Local energies for the Ising model in a tilted field on an open chain of three sites

The bonds ⟨ij⟩ are 1–2, 2–3. With Pauli matrices, H = Σ J ZᵢZⱼ − Σ h Xᵢ − Σ b Zᵢ. Enclose the lowest eigenvalue E₀ for
  (a) J = −3; h = 4; b = 1
  (b) J = −3; h = 1 on site 2 and 4 elsewhere; b = 3 on site 2 and 1 elsewhere
  (c) J = −3; h = 2 on site 2 and 1 elsewhere; b = 1 on site 2 and 3 elsewhere

Bounds are rounded outwards (lower ones down, upper ones up). Percentages come from the rounded numbers as printed.

(a) No off-diagonal element is positive, so by Perron–Frobenius some ground state is nonnegative and has every symmetry. Up to the site permutation (1 3), the amplitudes (with their weights) are ψ₁ on ↑↑↑ (1), ψ₂ on ↓↑↑ (2), ψ₃ on ↑↓↑ (1), ψ₄ on ↓↓↑ (2), ψ₅ on ↓↑↓ (1), ψ₆ on ↓↓↓ (1). The weight w counts the configurations that share an amplitude. H is symmetric for the squared norm Σ wψ², and ⟨H⟩ = Σ wψ(Hψ)/Σ wψ². On the amplitudes, H acts as
  (Hψ)₁ = −9ψ₁ − 8ψ₂ − 4ψ₃
  (Hψ)₂ = −4ψ₁ − ψ₂ − 4ψ₄ − 4ψ₅
  (Hψ)₃ = −4ψ₁ + 5ψ₃ − 8ψ₄
  (Hψ)₄ = −4ψ₂ − 4ψ₃ + ψ₄ − 4ψ₆
  (Hψ)₅ = −8ψ₂ + 7ψ₅ − 4ψ₆
  (Hψ)₆ = −8ψ₄ − 4ψ₅ − 3ψ₆
The row sums are −21, −13, −7, −11, −5, −15, so E₀ ≥ −21 (Gershgorin).

For any positive ψ, the lowest level is a weighted average of the entry-by-entry ratios Hψ/ψ, as the overlap of ψ with that nonnegative ground state shows. So the least ratio is a lower bound (Barta), while ⟨H⟩ is an upper bound. ψ = (6, 3, 2, 2, 2, 2) gives Hψ = (−86, −43, −30, −26, −18, −30), with ratios of about −14.33, −14.33, −15, −13, −9, −15. The least gives E₀ ≥ −15, and ⟨H⟩ = (−516 − 258 − 60 − 104 − 36 − 60)/(36 + 18 + 4 + 8 + 4 + 4) = −517/37 ≤ −13.9729.

ψ = (17, 8, 6, 5, 4, 5) gives Hψ = (−241, −112, −78, −71, −56, −71), with ratios of about −14.18, −14, −13, −14.2, −14, −14.2. The least gives E₀ ≥ −71/5 = −14.2, and ⟨H⟩ = (−4097 − 1792 − 468 − 710 − 224 − 355)/(289 + 128 + 36 + 50 + 16 + 25) = −3823/272 ≤ −14.0551.

ψ = (83, 39, 28, 25, 20, 26) gives Hψ = (−1171, −551, −392, −347, −276, −358), with ratios of about −14.11, −14.13, −14, −13.88, −13.8, −13.77. The least gives E₀ ≥ −551/39 ≥ −14.1283, and ⟨H⟩ = (−97193 − 42978 − 10976 − 17350 − 5520 − 9308)/(6889 + 3042 + 784 + 1250 + 400 + 676) ≤ −14.0575.

Hence −14.1283 ≤ E₀ ≤ −14.0575, a gap of 1.4% of the trial energy's depth below the best unsymmetrized configuration (at −9). Numerically (uncertified) E₀ ≈ −14.0593, so the lower bound has 97% of the slack.

(b) Now
  (Hψ)₁ = −11ψ₁ − 8ψ₂ − ψ₃
  (Hψ)₂ = −4ψ₁ − 3ψ₂ − ψ₄ − 4ψ₅
  (Hψ)₃ = −ψ₁ + 7ψ₃ − 8ψ₄
  (Hψ)₄ = −ψ₂ − 4ψ₃ + 3ψ₄ − 4ψ₆
  (Hψ)₅ = −8ψ₂ + 5ψ₅ − ψ₆
  (Hψ)₆ = −8ψ₄ − ψ₅ − ψ₆
The row sums are −20, −12, −2, −6, −4, −10, so E₀ ≥ −20.

ψ = (6, 3, 1, 1, 2, 1) gives Hψ = (−91, −42, −7, −8, −15, −11), with ratios of about −15.17, −14, −7, −8, −7.5, −11. The least gives E₀ ≥ −91/6 ≥ −15.1667, and ⟨H⟩ = (−546 − 252 − 7 − 16 − 30 − 11)/(36 + 18 + 1 + 2 + 4 + 1) = −431/31 ≤ −13.9032.

ψ = (16, 7, 2, 2, 3, 2) gives Hψ = (−234, −99, −18, −17, −43, −21), with ratios of about −14.625, −14.14, −9, −8.5, −14.33, −10.5. The least gives E₀ ≥ −117/8 = −14.625, and ⟨H⟩ = (−3744 − 1386 − 36 − 68 − 129 − 42)/(256 + 98 + 4 + 8 + 9 + 4) = −5405/379 ≤ −14.2612.

ψ = (74, 31, 5, 4, 13, 4) gives Hψ = (−1067, −445, −71, −55, −187, −49), with ratios of about −14.42, −14.35, −14.2, −13.75, −14.38, −12.25. The least gives E₀ ≥ −1067/74 ≥ −14.4190, and ⟨H⟩ = (−78958 − 27590 − 355 − 440 − 2431 − 196)/(5476 + 1922 + 25 + 32 + 169 + 16) ≤ −14.3939.

Hence −14.4190 ≤ E₀ ≤ −14.3939, a gap of 0.74% of the trial energy's depth below the best unsymmetrized configuration (at −11). Numerically E₀ ≈ −14.3954, so the lower bound has 94% of the slack.

(c) Now
  (Hψ)₁ = −13ψ₁ − 2ψ₂ − 2ψ₃
  (Hψ)₂ = −ψ₁ − ψ₂ − 2ψ₄ − ψ₅
  (Hψ)₃ = −2ψ₁ + ψ₃ − 2ψ₄
  (Hψ)₄ = −2ψ₂ − ψ₃ + ψ₄ − ψ₆
  (Hψ)₅ = −2ψ₂ + 11ψ₅ − 2ψ₆
  (Hψ)₆ = −2ψ₄ − 2ψ₅ + ψ₆
The row sums are −17, −5, −3, −3, 7, −3, so E₀ ≥ −17.

ψ = (6, 1, 1, 1, 1, 1) gives Hψ = (−82, −10, −13, −3, 7, −3), with ratios of about −13.67, −10, −13, −3, 7, −3. The least gives E₀ ≥ −41/3 ≥ −13.6667, and ⟨H⟩ = (−492 − 20 − 13 − 6 + 7 − 3)/(36 + 2 + 1 + 2 + 1 + 1) = −527/43 ≤ −12.2558.

ψ = (20, 2, 3, 1, 1, 1) gives Hψ = (−270, −25, −39, −7, 5, −3), with ratios −13.5, −12.5, −13, −7, 5, −3. The least gives E₀ ≥ −27/2 = −13.5, and ⟨H⟩ = (−5400 − 100 − 117 − 14 + 5 − 3)/(400 + 8 + 9 + 2 + 1 + 1) = −5629/421 ≤ −13.3705.

ψ = (82, 7, 12, 2, 1, 1) gives Hψ = (−1104, −94, −156, −25, −5, −5), with ratios of about −13.46, −13.43, −13, −12.5, −5, −5. The least gives E₀ ≥ −552/41 ≥ −13.4635, and ⟨H⟩ = (−90528 − 1316 − 1872 − 100 − 5 − 5)/(6724 + 98 + 144 + 8 + 1 + 1) ≤ −13.4498.

Hence −13.4635 ≤ E₀ ≤ −13.4498, a gap of 3.0% of the trial energy's depth below the best unsymmetrized configuration (at −13). Numerically E₀ ≈ −13.4516, so the lower bound has 87% of the slack.